BC₂¹⁶⁺ as an isosceles triangle with an apex of 40°: a lower bound from the local energy, built term by term

An electron moves around these fixed nuclei, with positions (x, y, z) in bohr:
  1: charge 5 at (−0.365, 0, 0)
  2: charge 6 at (0.105, 0.171, 0)
  3: charge 6 at (0.105, −0.171, 0)
E is the ground-state energy. In atomic units, without the constant repulsion between the nuclei, H = −∇²/2 + V, where V is the sum over the nuclei of −(charge)/(distance from the nucleus). Write Δ for ∇².
A variational calculation with many Gaussians gives E ≈ −50.102 (computed). The task is to prove a lower bound without a basis set.

Terms that are alike share a coefficient, and are written as sums:
  Σ is over all the nuclei
  Σ_A is over nucleus 1
  Σ_B is over nuclei 2 and 3
  Σ_K is over the pair (2, 3), 0.34 apart
  Σ_L is over the pairs (1, 2) and (1, 3), 0.50 apart
  Σ_T is over the triple (1, 2, 3)
Inside a sum, a, b and d are the electron's distances from the first, second and third nucleus. So |∇a| = 1 and Δa = 2/a, and c = ∇a·∇b is the cosine of the angle between the directions to the two nuclei. Also r² = x² + y² + z².

The local energy of φ = exp(−S) is
  W = Hφ/φ = V + ΔS/2 − |∇S|²/2.
For any state ψ, integration by parts gives ⟨ψ|H − W|ψ⟩ = ∫|∇ψ − ψ∇φ/φ|²/2 ≥ 0, so E ≥ inf W (Barta's inequality). Here S must be finite inside the region. It may have cusps, but no kink across a surface, which would add a delta function to W. W is concave in the coefficients of S, so optimizing them is a convex problem with one constraint for each configuration, and only a few constraints are active. Adding a multiple of f to S changes W at the rate Δf/2 − ∇S·∇f. It can raise the best bound by at most its coefficient times the sum of these rates, weighted by the active constraints' Lagrange multipliers. Limits are for ε → 0⁺. Where W diverges, the constraint is that its leading coefficient is not negative, and the rates are those of that coefficient. The rates use the printed coefficients. Multipliers and optimized values are only computed. The multipliers add up to 1, apart from those where W diverges, and negligible ones are left out. “Proved” means that W ≥ the bound was verified for all configurations by interval arithmetic on boxes, with 1/r as a coordinate far away, and with each pole bounded through its coefficient. Proved bounds are rounded down, and the gaps and their percentages come from the bounds and E as printed.

Start with S = α Σ_A(a) + β Σ_B(a), a product of orbitals on all the nuclei. W's poles at the nuclei must not be negative, so α ≥ 5 and β ≥ 6. But far away all the ∇a are parallel, so |∇S|² tends to at least 289, and the best bound is only −289/2. S needs each cusp only near its own nucleus.

Each new term comes from a scan of simple ones, with additive constants sized from the variational calculation. Every candidate in turn is added, with all the coefficients roughly optimized, and one is picked by how close its bound comes to the computed E, with a penalty for a long formula. The other candidates shown are sampled afterwards, favouring those that gain, but leaving out any that beat it or nearly tie. Pairs of the candidates shown are tried too, though some may be skipped. A pair is kept only if it looks clearly better than those tried that include the term picked and have no tiny coefficient. The search also tries dropping a term that it added earlier, or changing any additive constant in it. These tries are reported only when they are adopted.

Round 1. About 180 candidates are tried for a term γf, including these:
  f = Σ_L((a − b)²/(a + b)²), Δf = Σ_L(4(a − b)/(a(a + b)²) − 4(a − b)/(b(a + b)²) + 4(1 − c)/(a + b)² − 4(a − b)²/(a(a + b)³) − 4(a − b)²/(b(a + b)³) + 12(1 + c)(a − b)²/(a + b)⁴).
  f = Σ_L((a − b)³), Δf = Σ_L(−6a²/b + 30a + 6b²/a − 30b − 12ac + 12bc).
  f = x²/√(0.05 + r²), Δf = −7x²/((0.05 + r²)√(0.05 + r²)) + 3r²x²/((0.05 + r²)²√(0.05 + r²)) + 2/√(0.05 + r²).
  f = Σ_K(ab/(a + b)), Δf = Σ_K(2a/(b(a + b)) + 2b/(a(a + b)) + 2c/(a + b) − 2a(2 + c)/(a + b)² − 2b(2 + c)/(a + b)² + 4ab(1 + c)/(a + b)³).
  f = Σ_L(a/(0.5 + b)), Δf = Σ_L(2/(a(0.5 + b)) − 2a/(b(0.5 + b)²) − 2c/(0.5 + b)² + 2a/(0.5 + b)³).
  f = ln(0.5 Σ_A(exp(−5a)) + Σ_B(exp(−5a))).
  f = x/(0.05 + r²), Δf = 8r²x/(0.05 + r²)³ − 10x/(0.05 + r²)².
With all the coefficients optimized again:
  f | best γ | bound
  Σ_L((a − b)²/(a + b)²) | −0.81 | −69.9
  Σ_L((a − b)³) | no gain (meaning under about 1% of what is left to gain)
  x²/√(0.05 + r²) | no gain
  Σ_K(ab/(a + b)) | 8.2 | −89.7
  Σ_L(a/(0.5 + b)) | −3.5 | −71.3
  ln(0.5 Σ_A(exp(−5a)) + Σ_B(exp(−5a))) | −1.3 | −51.7
  x/(0.05 + r²) | no gain
Keep ln(0.5 Σ_A(exp(−5a)) + Σ_B(exp(−5a))), so that S = α Σ_A(a) + β Σ_B(a) + γ ln(0.5 Σ_A(exp(−5a)) + Σ_B(exp(−5a))).
With γ = −1.3, β = 0.85 and α = 0.43, E ≥ −51.79 is proved, which leaves a gap of 1.7 to the computed E.
At the optimum, the active constraints are:
  (1) (−0.01, 0, 0.15), 0.25 from nuclei 2 and 3: multiplier 0.67
  (2) (0.16, 0.23, 0), 0.081 from nucleus 2: multiplier 0.33

Round 2. About 170 candidates are tried for a term δf, including these:
  f = x²y²/(0.05 + r²)², Δf = 2x²/(0.05 + r²)² + 2y²/(0.05 + r²)² − 44x²y²/(0.05 + r²)³ + 24r²x²y²/(0.05 + r²)⁴.
  f = Σ_K(1/(0.05 + ab)), Δf = Σ_K(−2a/(b(0.05 + ab)²) − 2b/(a(0.05 + ab)²) − 2c/(0.05 + ab)² + 2a²/(0.05 + ab)³ + 2b²/(0.05 + ab)³ + 4abc/(0.05 + ab)³).
  f = ln(Σ(exp(−8a))), for which, with m for the sum, ∇m = Σ((−8 exp(−8a))∇a), Δm = Σ((64 − 16/a) exp(−8a)) and Δf = Δm/m − |∇m|²/m².
  f = Σ_K(ln(a + b)), Δf = Σ_K(2/(a(a + b)) + 2/(b(a + b)) − 2(1 + c)/(a + b)²).
  f = Σ_K(1/(0.1 + ab)), Δf = Σ_K(−2a/(b(0.1 + ab)²) − 2b/(a(0.1 + ab)²) − 2c/(0.1 + ab)² + 2a²/(0.1 + ab)³ + 2b²/(0.1 + ab)³ + 4abc/(0.1 + ab)³).
With all the coefficients optimized again:
  f | rates at (1), (2) | weighted sum | best δ | bound
  x²y²/(0.05 + r²)² | 0.019, −8.5 | −2.8 | −0.079 | −51.60
  Σ_K(1/(0.05 + ab)) | 85, 86 | 85 | 0.0020 | −51.61
  ln(Σ(exp(−8a))) | 16, −26 | 2.1 | 0.19 | −51.32
  Σ_K(ln(a + b)) | −4.1, −8.9 | −5.7 | −0.15 | −51.04
  Σ_K(1/(0.1 + ab)) | 27, −25 | 9.8 | 0.0067 | −51.71
Keep Σ_K(ln(a + b)), so that S = α Σ_A(a) + β Σ_B(a) + γ ln(0.5 Σ_A(exp(−5a)) + Σ_B(exp(−5a))) + δ Σ_K(ln(a + b)).
With δ = −0.15, γ = −1.28, β = 1.203 and α = 0.46, E ≥ −51.06 is proved, which leaves a gap of 0.96.
At the optimum, the active constraints are:
  (1) (−0.04, 0, 0.21), 0.31 from nuclei 2 and 3: multiplier 0.65
  (2) (0.159, 0.243, 0), 0.090 from nucleus 2: multiplier 0.2
  (3) (0.11, 0, 0), 0.17 from nuclei 2 and 3: multiplier 0.15
  (4) (0.105 + ε, 0.171, 0), on nucleus 2: εW → β − 4.09γ + 2.92δ − 6 (to three digits), multiplier 1.3

Round 3. About 170 candidates are tried for a term ηf, including these:
  f = ln(0.7 Σ_A(exp(−8a)) + Σ_B(exp(−8a))).
  f = Σ_L(ab/(a + b)), Δf = Σ_L(2a/(b(a + b)) + 2b/(a(a + b)) + 2c/(a + b) − 2a(2 + c)/(a + b)² − 2b(2 + c)/(a + b)² + 4ab(1 + c)/(a + b)³).
  f = Σ_B(ln(0.05 + a²)), Δf = Σ_B(6/(0.05 + a²) − 4a²/(0.05 + a²)²).
  f = Σ_K(ln(0.1 + ab)), Δf = Σ_K(2a/(b(0.1 + ab)) + 2b/(a(0.1 + ab)) + 2c/(0.1 + ab) − a²/(0.1 + ab)² − b²/(0.1 + ab)² − 2abc/(0.1 + ab)²).
  f = Σ_T(abd/(a + b + d)²).
  f = ln(30 Σ_A(exp(−6a)) + Σ_B(exp(−6a))).
One more from the sample is left out, because its weighted sum of rates is unreliable.
With all the coefficients optimized again:
  f | rates at (1), (2), (3), (4) | weighted sum | best η | bound
  ln(0.7 Σ_A(exp(−8a)) + Σ_B(exp(−8a))) | 26, −16, −14, −7.4 | 2.0 | 0.17 | −50.67
  Σ_L(ab/(a + b)) | −2.1, −1.8, 4.6, 1.0 | 0.27 | no gain
  Σ_B(ln(0.05 + a²)) | −20, −0.76, 57, 0 | −4.6 | −0.0037 | −51.02
  Σ_K(ln(0.1 + ab)) | −7.2, 4.8, 7.7, 3.4 | 1.9 | 0.018 | −51.02
  Σ_T(abd/(a + b + d)²) | −0.43, 0.19, 0.093, 0.24 | 0.084 | no gain
  ln(30 Σ_A(exp(−6a)) + Σ_B(exp(−6a))) | −3.2, 16, −6.1, −2.3 | −2.8 | −0.028 | −50.99
Keep ln(0.7 Σ_A(exp(−8a)) + Σ_B(exp(−8a))), so that S = α Σ_A(a) + β Σ_B(a) + γ ln(0.5 Σ_A(exp(−5a)) + Σ_B(exp(−5a))) + δ Σ_K(ln(a + b)) + η ln(0.7 Σ_A(exp(−8a)) + Σ_B(exp(−8a))).
With η = 0.17, δ = −0.14, γ = −1.64, β = 0.98 and α = 0.32, E ≥ −50.69 is proved, which leaves a gap of 0.59.
At the optimum, the active constraints are:
  (1) (−0.01, 0.1, 0.19), 0.23 from nucleus 2: multiplier 0.66
  (2) (0.13, 0.11, 0), 0.066 from nucleus 2: multiplier 0.16
  (3) (0.166, 0.238, 0), 0.091 from nucleus 2: multiplier 0.14
  (4) (−0.48, 0, 0), 0.12 from nucleus 1: multiplier 0.04

Round 4. About 170 candidates are tried for a term ζf, including these:
  f = Σ_A(1/(0.1 + a²)), Δf = Σ_A(8a²/(0.1 + a²)³ − 6/(0.1 + a²)²).
  f = Σ_L(ln(a + b)), Δf = Σ_L(2/(a(a + b)) + 2/(b(a + b)) − 2(1 + c)/(a + b)²).
  f = Σ_A(a²/(0.5 + a)), Δf = Σ_A(6/(0.5 + a) − 6a/(0.5 + a)² + 2a²/(0.5 + a)³).
  f = z²/(0.1 + r²)², Δf = 2/(0.1 + r²)² − 28z²/(0.1 + r²)³ + 24r²z²/(0.1 + r²)⁴.
  f = x²/(0.1 + r²)², Δf = 2/(0.1 + r²)² − 28x²/(0.1 + r²)³ + 24r²x²/(0.1 + r²)⁴.
  f = Σ_A(ln(0.01 + a²)), Δf = Σ_A(6/(0.01 + a²) − 4a²/(0.01 + a²)²).
  f = Σ_B(1/(0.1 + a²)), Δf = Σ_B(8a²/(0.1 + a²)³ − 6/(0.1 + a²)²).
With all the coefficients optimized again:
  f | rates at (1), (2), (3), (4) | weighted sum | best ζ | bound
  Σ_A(1/(0.1 + a²)) | 5.1, 17, 44, −41 | 11 | 0.0092 | −50.60
  Σ_L(ln(a + b)) | −4.6, 21, −20, −26 | −3.5 | −0.039 | −50.58
  Σ_A(a²/(0.5 + a)) | 1.3, 0.043, −4.1, 1.1 | 0.33 | 0.33 | −50.61
  z²/(0.1 + r²)² | −120, 60, 29, 9.2 | −65 | −0.0012 | −50.62
  x²/(0.1 + r²)² | 45, −70, −14, 3.5 | 17 | 0.0021 | −50.65
  Σ_A(ln(0.01 + a²)) | 1.4, −4.5, −21, −6.4 | −3.0 | −0.022 | −50.63
  Σ_B(1/(0.1 + a²)) | 93, −300, −28, 93 | 13 | 0.00076 | −50.66
Keep Σ_L(ln(a + b)), so that S = α Σ_A(a) + β Σ_B(a) + γ ln(0.5 Σ_A(exp(−5a)) + Σ_B(exp(−5a))) + δ Σ_K(ln(a + b)) + η ln(0.7 Σ_A(exp(−8a)) + Σ_B(exp(−8a))) + ζ Σ_L(ln(a + b)).
With ζ = −0.04, η = 0.2, δ = −0.14, γ = −1.71, β = 1 and α = 0.41, E ≥ −50.6 is proved, which leaves a gap of 0.50.
At the optimum, the active constraints are:
  (1) (0.16, 0.29, 0), 0.13 from nucleus 2: multiplier 0.33
  (2) (0.02, 0.17, 0.18), 0.20 from nucleus 2: multiplier 0.32
  (3) (−0.03, 0, 0), 0.22 from nuclei 2 and 3: multiplier 0.2
  (4) (0.11, 0.1, 0), 0.071 from nucleus 2: multiplier 0.15

Round 5. About 170 candidates are tried for a term κf, including these:
  f = Σ_L(a/(0.5 + b)).
  f = ln(1.5 Σ_A(exp(−5a)) + Σ_B(exp(−5a))).
  f = √(0.1 + r²), Δf = 3/√(0.1 + r²) − r²/((0.1 + r²)√(0.1 + r²)).
  f = Σ_K(1/(0.1 + ab)).
With all the coefficients optimized again:
  f | rates at (1), (2), (3), (4) | weighted sum | best κ | bound
  Σ_L(a/(0.5 + b)) | −7.7, 5.6, 19, −14 | 0.95 | 0.050 | −50.56
  ln(1.5 Σ_A(exp(−5a)) + Σ_B(exp(−5a))) | 11, 12, −5.9, −35 | 1.0 | 0.062 | −50.54
  √(0.1 + r²) | −3.4, −0.50, 4.4, 4.4 | 0.26 | 0.91 | −50.47
  Σ_K(1/(0.1 + ab)) | 93, 68, −16, −150 | 27 | 0.0020 | −50.55
Keep √(0.1 + r²), so that S = α Σ_A(a) + β Σ_B(a) + γ ln(0.5 Σ_A(exp(−5a)) + Σ_B(exp(−5a))) + δ Σ_K(ln(a + b)) + η ln(0.7 Σ_A(exp(−8a)) + Σ_B(exp(−8a))) + ζ Σ_L(ln(a + b)) + κ√(0.1 + r²).
With κ = 0.9, ζ = −0.06, η = 0.21, δ = −0.08, γ = −1.826, β = 0.443 and α = 0.2, E ≥ −50.49 is proved, which leaves a gap of 0.39.
At the optimum, the active constraints are:
  (1) (0.02, 0.18, 0.22), 0.24 from nucleus 2: multiplier 0.48
  (2) (−0.07, 0, 0), 0.24 from nuclei 2 and 3: multiplier 0.2
  (3) (0.226, 0.187, 0), 0.12 from nucleus 2: multiplier 0.19
  (4) (0.13, 0.13, 0), 0.048 from nucleus 2: multiplier 0.11
  (5) (−0.2, 0, 0), 0.17 from nucleus 1: multiplier 0.02
  (6) (0.105 + ε, 0.171, 0), on nucleus 2: εW → β − 4.09γ + 2.92δ − 7.42η + 2ζ − 6 (to three digits), multiplier 0.44

Round 6. About 160 candidates are tried for a term νf, including these:
  f = x²/(0.01 + r²), Δf = 2/(0.01 + r²) − 14x²/(0.01 + r²)² + 8r²x²/(0.01 + r²)³.
  f = x²y²/(0.05 + r²)².
  f = 1/(0.01 + r²), Δf = 8r²/(0.01 + r²)³ − 6/(0.01 + r²)².
  f = ln(Σ(exp(−3a))), for which, with m for the sum, ∇m = Σ((−3 exp(−3a))∇a), Δm = Σ((9 − 6/a) exp(−3a)) and Δf = Δm/m − |∇m|²/m².
  f = 1/(0.1 + r²), Δf = 8r²/(0.1 + r²)³ − 6/(0.1 + r²)².
  f = Σ_L((a − b)⁴), Δf = Σ_L(8(a − b)³/a − 8(a − b)³/b + 24(1 − c)(a − b)²).
With all the coefficients optimized again:
  f | rates at (1), (2), (3), (4), (5), (6) | weighted sum | best ν | bound
  x²/(0.01 + r²) | 12, −82, −18, −31, −45, 0 | −18 | −0.00044 | −50.46
  x²y²/(0.05 + r²)² | 2.0, 1.6, −8.6, −4.0, 4.9, 0 | −0.70 | −0.017 | −50.46
  1/(0.01 + r²) | 530, −5200, 530, 210, 510, 0 | −650 | no gain
  ln(Σ(exp(−3a))) | 9.07, −5.05, 3.95, −30.1, −8.54, −1.90 | −0.22 | no gain
  1/(0.1 + r²) | 80.1, −208, 91.6, −93.2, −40.0, 0 | 3.2 | no gain
  Σ_L((a − b)⁴) | 0.73, 0.11, −3.2, −5.2, 1.1, −0.50 | −1.0 | −0.18 | −50.36
Keep Σ_L((a − b)⁴), so that S = α Σ_A(a) + β Σ_B(a) + γ ln(0.5 Σ_A(exp(−5a)) + Σ_B(exp(−5a))) + δ Σ_K(ln(a + b)) + η ln(0.7 Σ_A(exp(−8a)) + Σ_B(exp(−8a))) + ζ Σ_L(ln(a + b)) + κ√(0.1 + r²) + ν Σ_L((a − b)⁴).
With ν = −0.18, κ = 1.5, ζ = −0.055, η = 0.15, δ = −0.035, γ = −1.733, β = 0.147 and α = 0.074, E ≥ −50.37 is proved, which leaves a gap of 0.27.
At the optimum, the active constraints are:
  (1) (0.083, 0.136, 0.216), 0.22 from nucleus 2: multiplier 0.782
  (2) (−0.12, 0, 0), 0.25 from nucleus 1: multiplier 0.13
  (3) (0.09, 0.1, 0), 0.073 from nucleus 2: multiplier 0.08
  (4) (0.087, 0.179, 0), 0.020 from nucleus 2: multiplier 0.008
  (5) (0.105 + ε, 0.171, 0), on nucleus 2: εW → β − 4.09γ + 2.92δ − 7.42η + 2ζ − 0.5ν − 6 (to three digits), multiplier 1.5

Round 7. About 150 candidates are tried for a term τf, including these:
  f = x/(0.1 + r²), Δf = 8r²x/(0.1 + r²)³ − 10x/(0.1 + r²)².
  f = Σ_A(a²/(0.5 + a)).
  f = Σ_L((a − b)²/(a + b)²).
Two more from the sample are left out, because their weighted sums of rates are unreliable.
With all the coefficients optimized again:
  f | rates at (1), (2), (3), (4), (5) | weighted sum | best τ | bound
  x/(0.1 + r²) | −0.31, 65, −28, 22, 0 | 6.1 | 0.014 | −50.312
  Σ_A(a²/(0.5 + a)) | −0.91, 4.9, 2.6, 4.0, 0 | 0.17 | 0.22 | −50.354
  Σ_L((a − b)²/(a + b)²) | 9.3, 22, −34, −290, −8.0 | −6.9 | −0.0050 | −50.341
Keep x/(0.1 + r²), so that S = α Σ_A(a) + β Σ_B(a) + γ ln(0.5 Σ_A(exp(−5a)) + Σ_B(exp(−5a))) + δ Σ_K(ln(a + b)) + η ln(0.7 Σ_A(exp(−8a)) + Σ_B(exp(−8a))) + ζ Σ_L(ln(a + b)) + κ√(0.1 + r²) + ν Σ_L((a − b)⁴) + τx/(0.1 + r²).
With τ = 0.014, ν = −0.12, κ = 1.1, ζ = −0.08, η = 0.13, δ = −0.054, γ = −1.646, β = 0.4892 and α = 0.181, E ≥ −50.32 is proved, which leaves a gap of 0.22.

In all, S = 0.181 Σ_A(a) + 0.4892 Σ_B(a) − 1.646 ln(0.5 Σ_A(exp(−5a)) + Σ_B(exp(−5a))) − 0.054 Σ_K(ln(a + b)) + 0.13 ln(0.7 Σ_A(exp(−8a)) + Σ_B(exp(−8a))) − 0.08 Σ_L(ln(a + b)) + 1.1√(0.1 + r²) − 0.12 Σ_L((a − b)⁴) + 0.014x/(0.1 + r²)
gives E ≥ −50.32. The gap is 0.44% of the binding energy, −E.